A particle in a polyiamond of 18 triangles

▲A ▼B ▲C ▼D ▲E ·· ··
▼F ▲G ▼H ▲I ▼J ▲K ▼L
▲M ▼N ▲O ▼P ▲Q ▼R ··

These equilateral triangles of side 1 are joined along their common edges. Bound the lowest eigenvalue λ₁ of the continuum −∇² with hard walls. Then enclose the next levels.

Bounds are rounded outwards (lower ones down, upper ones up), and the tabulated levels μ are rounded down. Gaps and ratios come from the printed bounds.

The area is 9√3/2, so Faber–Krahn gives λ₁ ≥ 2.331. Along the three lattice directions, chord lengths ℓ are at most (4, 3, 3) in G, H, I and J; (3, 3, 3) in C, D, E, N, O and P; (4, 3, 2) in F and K. Each chord costs at least π²/ℓ², |∇ψ|² is 2/3 of the three squared derivatives' sum, and no triangle, listed or not, has a smaller Σ1/ℓ² than the first, so λ₁ ≥ (2π²/3)(1/16 + 1/9 + 1/9) ≥ 1.873.

Crouzeix–Raviart functions are linear on each triangle and match only at edge midpoints. Their lowest level μ obeys μu = 16u − 4s, where s sums u over the other edges of an edge's two triangles. By Collatz–Wielandt, the largest s/u for any positive u on the 21 inner edges bounds μ from below:

edge | u | s | s/u ≤
AB | 15 | 16 + 34 = 50 | 3.334
AF | 16 | 15 + 39 = 54 | 3.375
BC | 34 | 15 + 36 + 63 = 114 | 3.353
CD | 36 | 34 + 63 + 23 = 120 | 3.334
CH | 63 | 34 + 36 + 67 + 77 = 214 | 3.397
DE | 23 | 36 + 40 = 76 | 3.305
EJ | 40 | 23 + 67 + 45 = 135 | 3.375
FG | 39 | 16 + 67 + 48 = 131 | 3.359
GH | 67 | 63 + 39 + 48 + 77 = 227 | 3.389
GN | 48 | 39 + 67 + 24 + 33 = 163 | 3.396
HI | 77 | 63 + 67 + 67 + 65 = 262 | 3.403
IJ | 67 | 40 + 77 + 65 + 45 = 227 | 3.389
IP | 65 | 77 + 67 + 40 + 37 = 221 | 3.400
JK | 45 | 40 + 67 + 21 + 25 = 153 | 3.400
KL | 21 | 45 + 25 = 70 | 3.334
KR | 25 | 45 + 21 + 19 = 85 | 3.400
MN | 24 | 48 + 33 = 81 | 3.375
NO | 33 | 48 + 24 + 40 = 112 | 3.394
OP | 40 | 65 + 33 + 37 = 135 | 3.375
PQ | 37 | 65 + 40 + 19 = 124 | 3.352
QR | 19 | 25 + 37 = 62 | 3.264

So μ ≥ 16 − 4×262/77 = 184/77, from HI. Liu's bound 1/λ₁ ≤ 1/μ + (0.1893h)² allows for what such functions miss on triangles of side h. With h = 1 it gives λ₁ ≥ 2.201. From above, take a continuous piecewise linear ψ with these values on the lattice with h = 1/2, where dots lie on the wall:

     ·   ·   ·   ·   ·
   ·   5   9  10   7   ·
 ·   5  12  17  16  10   ·   ·   ·
   ·   9  17  20  17  10   3   ·
     ·  11  17  17  13   6   ·
   ·   4   8  10   9   6   ·
 ·   ·   ·   ·   ·   ·   ·

With Σψ² = 3438 and Σψψ′ = 8636 over neighbouring pairs, λ₁ ≤ 32(10314 − 8636)/(10314 + 8636) ≤ 2.834. On finer meshes, the same two methods give:

h | edges | μ | lower | upper | gap/upper | time
1/2 | 96 | 2.605 | 2.545 | 2.828 | 10% | 8 ms
1/4 | 408 | 2.654 | 2.638 | 2.720 | 3.0% | 20 ms
1/8 | 1680 | 2.669 | 2.665 | 2.690 | 0.93% | 50 ms
1/16 | 6816 | 2.67489 | 2.6738 | 2.6809 | 0.26% | 0.7 s (also bounding λ₂ to λ₉)

The finest mesh also proves λ₂ ≥ ρ = 5.86. For a normalized trial state u of energy Λ < ρ and a field σ with div σ = −Λu, let η² = ∫|σ − ∇u|². Lehmann–Goerisch gives 1/λ₁ ≤ 1/Λ + ρη²/(Λ²(ρ − Λ)).

degree | triangles | η² | lower | upper Λ | gap/upper | time
2 | 72 | 0.0092 | 2.667 | 2.6846 | 0.66% | 20 ms
4 | 72 | 0.0014 | 2.6756 | 2.6782 | 0.097% | 30 ms
2 | 120, graded | 0.0023 | 2.6752 | 2.6795 | 0.16% | 20 ms
4 | 168, graded | 7.9×10⁻⁶ | 2.677287 | 2.677302 | 0.00056% | 40 ms

With λ₆ ≥ 14.5 and five trial states of degree 4, the matrix form of the same bound gives:

level | Liu, h = 1/16 | lower | upper | upper over λ₁'s
2 | 5.867 | 5.87888 | 5.87893 | 2.20
3 | 7.432 | 7.44901 | 7.44907 | 2.78
4 | 9.971 | 9.99490 | 9.99497 | 3.73
5 | 12.25 | 12.3079 | 12.3087 | 4.60